The best order of 6 unequal line charges in a linear harmonic trap

6 classical particles move on the x axis: 2 of kind A (charge q = 2, trap energy x²), 2 of kind B (charge q = 3, trap energy 1.5x²), 1 of kind C (charge q = 6, trap energy 3x²) and 1 of kind D (charge q = 9, trap energy 4.5x²). A pair at distance r adds −qq′ ln r. Find the order in the ground state, and enclose its energy E₀.

Bounds, including the cost of other orders, are rounded outwards (lower ones down, upper ones up), and the closest rival's energy down and its slack up. Percentages come from the printed bounds.

Clusters first. Write each trap energy as kx²/2. The k total 25, so Lagrange's identity bounds the trap energy below by Σ_pairs kk′r²/50, and each pair can be minimized alone.
pair | number | energy | best r | minimum
AA | 1 | (2/25)r² − 4 ln r | 5 | −4.4378
AB | 4 | (3/25)r² − 6 ln r | 5 | −6.6566
AC | 2 | (6/25)r² − 12 ln r | 5 | −13.3133
AD | 2 | (9/25)r² − 18 ln r | 5 | −19.9699
BB | 1 | (9/50)r² − 9 ln r | 5 | −9.9849
BC | 2 | (9/25)r² − 18 ln r | 5 | −19.9699
BD | 2 | (27/50)r² − 27 ln r | 5 | −29.9548
CD | 1 | (27/25)r² − 54 ln r | 5 | −59.9096
So E₀ ≥ −267.38. The sum of a triple's three such pair energies has the minimum (certified as below) ABA −16.047 (×2), ACA −28.843 (×1), ADA −41.903 (×1), ABB −20.999 (×2), ACB −36.841 (×4), ADB −53.068 (×4), ADC −87.099 (×2), BCB −45.588 (×1), BDB −64.898 (×1), BDC −101.127 (×2). Each pair lies in 4 triples, and dividing the total by 4 gives E₀ ≥ −247.86. The 15 clusters of 4, divided by 6, give −232.82. The 6 clusters of 5, divided by 4, give −221.90.

In a fixed order each pair energy is convex in x′ − x, so it lies above its tangent at trial positions, a constant force qq′/r. The particles then decouple. With G the net force on one from the others, minimizing kx²/2 − Gx gives E ≥ E_trial − Σ (kx − G)²/(2k) for that whole order. Take ABCDBA at −5.45, −3.91, −1.8, 1.23, 3.84, 5.41. For each later particle, a row gives the distance, the pair energy and the force on that particle.
A₁ | 1.54, −2.59069, 3.8961 | 3.65, −15.53673, 3.2877 | 6.68, −34.18412, 2.6946 | 9.29, −13.37363, 0.6459 | 10.86, −9.54035, 0.3683
B₂ | 2.11, −13.44038, 8.5308 | 5.14, −44.20043, 5.2529 | 7.75, −18.42924, 1.1613 | 9.32, −13.39298, 0.6438
C₃ | 3.03, −59.86238, 17.8218 | 5.64, −31.13791, 3.1915 | 7.21, −23.70563, 1.6644
D₄ | 2.61, −25.90246, 10.3448 | 4.18, −25.7456, 4.3062
B₅ | 1.57, −2.70645, 3.8217
particle | G | kx | slack
A₁ | −10.8926 | −10.9 | 1.4×10⁻⁵
B₂ | −11.6927 | −11.73 | 0.00023
C₃ | −10.8592 | −10.8 | 0.00029
D₄ | 11.1183 | 11.07 | 0.00013
B₅ | 11.5218 | 11.52 | 5.4×10⁻⁷
A₆ | 10.8044 | 10.82 | 6.1×10⁻⁵
The rows' pair energies sum to −75.22552 − 89.46303 − 114.70592 − 51.64806 − 2.70645, and the trap adds 120.54920. The minimum for ABCDBA is therefore in [−213.2006, −213.1997].

trial for ABCDBA | lower | upper | gap/(Σ_pairs qq′)
equal spacing 2.2 from −5.6, matched to the equilibrium | −232 | −205 | 11%
equilibrium rounded to 0.1 | −213.233 | −213.179 | 0.022%
equilibrium rounded to 0.01 | −213.20052 | −213.19978 | 0.00031%
equilibrium rounded to 0.001 | −213.199986 | −213.199973 | 5.4×10⁻⁶%
Here Σ_pairs qq′ = 241. Measured from the final upper bound, the cluster bounds leave 22%, 14%, 8.1% and 3.6%.

The closest rival, AACDBB, taken at −5.45, −4.15, −2.23, 0.81, 3.36, 5.08, has the unbalanced forces −0.03, 0.049, −0.089, 0.066, −0.024, −0.002, so it can't go below its energy less its slack, −213.097 − 0.002 = −213.099. Certifying all 90 orders (up to reflection) at their equilibria, in interval arithmetic, took 0.08 s. The table has the lowest 14 and the highest two.
rank | order | spacings | E, at least
1 | ABCDBA | 1.54, 2.10, 3.03, 2.61, 1.57 | −213.199977
2 | AACDBB | 1.31, 1.91, 3.05, 2.55, 1.72 | −213.097
3 | ABCDAB | 1.54, 2.10, 3.03, 2.35, 1.50 | −213.019
4 | ABDCAB | 1.57, 2.61, 3.03, 1.85, 1.46 | −212.994
5 | AABDCB | 1.28, 1.35, 2.48, 3.08, 2.33 | −212.959
6 | ABBDCA | 1.52, 1.54, 2.45, 3.12, 2.18 | −212.946
7 | ABADCB | 1.52, 1.34, 2.23, 3.08, 2.33 | −212.913
8 | AADCBB | 1.34, 2.41, 3.03, 2.05, 1.69 | −212.855
9 | BACDAB | 1.46, 1.85, 3.03, 2.34, 1.50 | −212.812
10 | ABDBCA | 1.57, 2.60, 2.43, 2.04, 2.15 | −212.791
11 | ABDACB | 1.57, 2.60, 2.20, 1.80, 2.30 | −212.739
12 | ACADBB | 2.16, 1.83, 2.21, 2.54, 1.72 | −212.720
13 | ACDBAB | 2.18, 3.12, 2.44, 1.31, 1.43 | −212.710
14 | ACDABB | 2.18, 3.12, 2.20, 1.30, 1.67 | −212.681
89 | CBBAAD | 2.06, 1.38, 1.14, 0.99, 2.22 | −207.81
90 | CBAABD | 2.05, 1.17, 0.95, 1.16, 2.46 | −207.72
The first equilibrium's energy is at most −213.199976. So −213.199977 ≤ E₀ ≤ −213.199976, and the ground state is ABCDBA. Any inequivalent order costs at least 0.10 more, about 0.041% of Σ_pairs qq′.